Two-dimensional CN¹²⁺ at a bond length of 0.4, odd in x: a lower bound from the local energy, built term by term

An electron moves in the xz plane around two fixed nuclei on the z axis: A, of charge 7, at z = −0.2, and B, of charge 6, at z = 0.2. Its distances are a from A and b from B. E is the lowest level that is odd in x. In atomic units, without the constant Coulomb energy between A and B,
  H = −∇²/2 + V, with V = −7/a − 6/b.
A large variational calculation gives E ≈ −25.3731 (computed), and the continuum for this symmetry starts at 0. The task is to prove a lower bound without a basis set.

Use the elliptic coordinates λ = 5(a + b)/2 and μ = 5(a − b)/2, and let p = λ² − μ², so that λ ≥ 1, −1 ≤ μ ≤ 1 and V = 5μ/p − 65λ/p. The lowest state is unique and has no nodes beyond those that its symmetry forces, so it is χ times a function of λ and μ, where χ = x. As ∇²χ = 0, ∇²(χf) = χΔf, where Δf = ∇²f + 2∇χ·∇f/χ. Then
  |∇λ|² = 25(λ² − 1)/p, |∇μ|² = 25(1 − μ²)/p, ∇λ·∇μ = 0, Δλ = 75λ/p, Δμ = −75μ/p.

The local energy of φ = χ exp(−S) is
  W = Hφ/φ = V + ΔS/2 − |∇S|²/2.
For any state ψ of this form, integration by parts gives ⟨ψ|H − W|ψ⟩ = ∫|∇ψ − ψ∇φ/φ|²/2 ≥ 0, so E ≥ inf W (Barta's inequality). Here S must be finite inside the region. It may have cusps, but no kink across a line, which would add a delta function to W. W is concave in the coefficients of S, so optimizing them is a convex problem with one constraint for each configuration, and only a few constraints are active. Adding a multiple of f to S changes W at the rate Δf/2 − ∇S·∇f. It can raise the best bound by at most its coefficient times the sum of these rates, weighted by the active constraints' Lagrange multipliers. Limits are for ε → 0⁺. Where W diverges, the constraint is that its leading coefficient is not negative, and the rates are those of that coefficient. The rates use the printed coefficients. Multipliers and optimized values are only computed. The multipliers add up to 1, apart from those where W diverges, and negligible ones are left out. “Proved” means that W ≥ the bound, with its denominators cleared, was verified rigorously for all configurations by Bernstein subdivision. Proved bounds are rounded down, and the gaps and their percentages come from the bounds and E as printed.

Start with S = αλ + βμ, for which
  W = −25α²(λ² − 1)/(2p) − 25β²(1 − μ²)/(2p) + 5(15α − 26)λ/(2p) + 5(2 − 15β)μ/(2p).
With β = 0.13 and α = 1.74, E ≥ −37.9 is proved, which leaves a gap of 13 to the computed E.
At the optimum, the active constraints are:
  (1) λ = 3, μ = 1 (on the axis, 0.40 from B): W = −25α²/2 + 225α/16 − 75β/16 − 95/4, multiplier 1
  (2) λ = 1, μ = ε − 1 (at A): εW → 75α/4 + 75β/4 − 35, multiplier 0.91
  (3) λ = 1 + ε, μ = 1 (at B): εW → 75α/4 − 75β/4 − 30, multiplier 0.66
Constraint (1) lies on μ = 1, where
  W = −25α²/2 + 5(2 − 15β)/(2(λ² − 1)) + 5(15α − 26)λ/(2(λ² − 1)).

Each new term comes from a scan of simple ones, with constants sized from the variational wave function. Every candidate in turn is added, with all the coefficients roughly optimized, and one is picked by how much of the gap it closes, with a penalty for a long Δf. The other candidates shown are sampled afterwards, favouring those that gain, but leaving out any that beat it or nearly tie. Pairs of the candidates shown are tried too, though some may be skipped. A pair is kept only if it looks clearly better than those tried that include the term picked and have no tiny coefficient. The search also tries dropping a term that it added earlier, or changing any constant in it. These tries are reported only when they are adopted.

Round 1. About 30 candidates are tried for a term γf, including these:
  f = μ⁶, Δf = 150(5μ⁴ − 8μ⁶)/p.
  f = ln(2 + λ + μ), Δf = (75(λ − μ)/(2 + λ + μ) + 25(μ² − λ²)/(2 + λ + μ)²)/p.
  f = μ², Δf = 50(1 − 4μ²)/p.
  f = ln(1 + μ²), Δf = (50(1 − 4μ²)/(1 + μ²) + 100(μ⁴ − μ²)/(1 + μ²)²)/p.
  f = ln(0.5 + λ), Δf = (75λ/(0.5 + λ) − 25(λ² − 1)/(0.5 + λ)²)/p.
  f = ln(4 + μ), Δf = (25(μ² − 1)/(4 + μ)² − 75μ/(4 + μ))/p.
  f = μ³, Δf = 75(2μ − 5μ³)/p.
With all the coefficients optimized again:
  f | rates at (1), (2), (3) | weighted sum | best γ | bound
  μ⁶ | −28, −110, −110 | −200 | −0.11 | −30.1
  ln(2 + λ + μ) | −6.0, 19, 0 | 11 | no gain (meaning under about 1% of what is left to gain)
  μ² | −9.4, −38, −38 | −69 | −0.27 | −26.0
  ln(1 + μ²) | −4.7, −19, −19 | −35 | −0.43 | −27.2
  ln(0.5 + λ) | −9.4, 13, 13 | 11 | no gain
  ln(4 + μ) | −0.94, 6.3, −3.8 | 2.3 | 9.0 | −26.7
  μ³ | −14, 56, −56 | 0 | no gain
Keep μ², so that S = αλ + βμ + γμ².
With γ = −0.27, β = 0.17 and α = 1.3, E ≥ −26.02 is proved, which leaves a gap of 0.65.
At the optimum, the active constraints are:
  (1) λ = 1.73, μ = −0.47 (0.25 from A): multiplier 0.77
  (2) λ = 1.73, μ = 0.78 (0.19 from B): multiplier 0.23

Round 2. About 25 candidates are tried for a term δf, including these:
  f = ln(2 + μ), Δf = (25(μ² − 1)/(2 + μ)² − 75μ/(2 + μ))/p.
  f = ln(λ), Δf = 25(1/λ² + 2)/p.
  f = ln(0.3 + μ²), Δf = (50(1 − 4μ²)/(0.3 + μ²) + 100(μ⁴ − μ²)/(0.3 + μ²)²)/p.
  f = ln(0.5 + λ).
  f = 1/(4 − μ), Δf = (50(1 − μ²)/(4 − μ)³ − 75μ/(4 − μ)²)/p.
  f = μ/λ, Δf = −50(μ/λ³ + 2μ/λ)/p.
With all the coefficients optimized again:
  f | rates at (1), (2) | weighted sum | best δ | bound
  ln(2 + μ) | 0.71, −4.3 | −0.44 | −0.30 | −25.89
  ln(λ) | −3.0, −3.5 | −3.1 | −0.13 | −25.62
  ln(0.3 + μ²) | −4.1, −21 | −8.0 | −0.0086 | −25.95
  ln(0.5 + λ) | −1.8, −2.1 | −1.9 | −0.24 | −25.56
  1/(4 − μ) | 0.25, −0.96 | −0.028 | −3.0 | −25.96
  μ/λ | 0.33, −3.4 | −0.53 | −0.036 | −25.99
Keep ln(0.5 + λ), so that S = αλ + βμ + γμ² + δ ln(0.5 + λ).
With δ = −0.24, γ = −0.266, β = 0.173 and α = 1.411, E ≥ −25.563 is proved, which leaves a gap of 0.19.
At the optimum, the active constraints are:
  (1) λ = 2, μ = −0.46 (0.31 from A): multiplier 0.56
  (2) λ = 1.98, μ = 0.79 (0.24 from B): multiplier 0.32
  (3) λ = 1, μ = −0.46 (between A and B, 0.11 from A): multiplier 0.12
Constraint (3) lies on λ = 1, where
  W = 25γ + 5(15α + 10δ − 26)/(2(1 − μ²)) + 5(2 − 15β)μ/(2(1 − μ²)) − 75γμ²/(1 − μ²) − 25(β + 2γμ)²/2.

Round 3. About 25 candidates are tried for a term ηf, including these:
  f = ln(2 + μ).
  f = 1/(4 − μ).
  f = μ⁵, Δf = 125(4μ³ − 7μ⁵)/p.
  f = 1/(2 − μ), Δf = (50(1 − μ²)/(2 − μ)³ − 75μ/(2 − μ)²)/p.
  f = ln(0.3 + μ²).
With all the coefficients optimized again:
  f | rates at (1), (2), (3) | weighted sum | best η | bound
  ln(2 + μ) | 0.45, −3.2, 2.2 | −0.51 | −0.29 | −25.445
  1/(4 − μ) | 0.18, −0.72, 0.86 | −0.026 | −3.1 | −25.517
  μ⁵ | −4.5, −2.1, −22 | −5.8 | −0.012 | −25.517
  1/(2 − μ) | 0.74, −4.0, 3.6 | −0.43 | −0.10 | −25.541
  ln(0.3 + μ²) | −2.5, −15, −12 | −7.6 | −0.0083 | −25.509
Keep ln(2 + μ), so that S = αλ + βμ + γμ² + δ ln(0.5 + λ) + η ln(2 + μ).
With η = −0.3, δ = −0.24, γ = −0.3046, β = 0.3124 and α = 1.4051, E ≥ −25.449 is proved, which leaves a gap of 0.076.
At the optimum, the active constraints are:
  (1) λ = 1.99, μ = 0.54 (0.29 from B): multiplier 0.561
  (2) λ = 1.99, μ = −0.47 (0.30 from A): multiplier 0.26
  (3) λ = 1, μ = −0.47 (between A and B, 0.11 from A): multiplier 0.1
  (4) λ = 2, μ = −1 (on the axis, 0.20 from A): multiplier 0.07
  (5) λ = 1, μ = 0.53 (between A and B, 0.094 from B): multiplier 0.009
Constraint (4) lies on μ = −1, where
  W = 75δλ/(2(0.5 + λ)(λ² − 1)) − 25δ/(2(0.5 + λ)²) + 5(15β − 30γ + 15η − 2)/(2(λ² − 1)) + 5(15α − 26)λ/(2(λ² − 1)) − 25(α + δ/(0.5 + λ))²/2.

Round 4. About 20 candidates are tried for a term ζf, including these:
  f = μ/(0.5 + λ), Δf = (−75μ/(0.5 + λ) − 75λμ/(0.5 + λ)² + 50μ(λ² − 1)/(0.5 + λ)³)/p.
  f = ln(1.3 + μ), Δf = (25(μ² − 1)/(1.3 + μ)² − 75μ/(1.3 + μ))/p.
  f = ln(1.3 − μ), Δf = (75μ/(1.3 − μ) − 25(1 − μ²)/(1.3 − μ)²)/p.
  f = μ²/λ, Δf = 25(2/λ − 2μ²/λ³ − 9μ²/λ)/p.
  f = ln(0.3 + μ²).
  f = ln(0.5 + λ + μ), Δf = (75(λ − μ)/(0.5 + λ + μ) + 25(μ² − λ²)/(0.5 + λ + μ)²)/p.
With all the coefficients optimized again:
  f | rates at (1), (2), (3), (4), (5) | weighted sum | best ζ | bound
  μ/(0.5 + λ) | −0.72, −0.0024, 18, 2.2, −29 | 1.3 | no gain
  ln(1.3 + μ) | −3.4, −0.63, −3.0, 42, −17 | 0.42 | 0.014 | −25.440
  ln(1.3 − μ) | 2.2, −2.3, −11, −5.4, 11 | −0.74 | −0.018 | −25.432
  μ²/λ | 0.98, 2.3, 2.6, −7.4, −16 | 0.75 | no gain
  ln(0.3 + μ²) | −8.8, −3.2, −15, −19, −43 | −9.0 | −0.0035 | −25.421
  ln(0.5 + λ + μ) | −5.0, −4.7, 47, −2.4, 11 | 0.60 | no gain
Keep ln(0.3 + μ²), so that S = αλ + βμ + γμ² + δ ln(0.5 + λ) + η ln(2 + μ) + ζ ln(0.3 + μ²).
With ζ = −0.0035, η = −0.24, δ = −0.243, γ = −0.2872, β = 0.283 and α = 1.406, E ≥ −25.422 is proved, which leaves a gap of 0.049.

In all, S = 1.406λ + 0.283μ − 0.2872μ² − 0.243 ln(0.5 + λ) − 0.24 ln(2 + μ) − 0.0035 ln(0.3 + μ²)
gives E ≥ −25.422. The gap is 0.39% of the first one, and 0.19% of the binding energy. Optimized, all the terms give −25.421, and leaving out one that was added earlier would give:
  without μ²: −26.43
  without ln(0.5 + λ): −25.86
  without ln(2 + μ): −25.509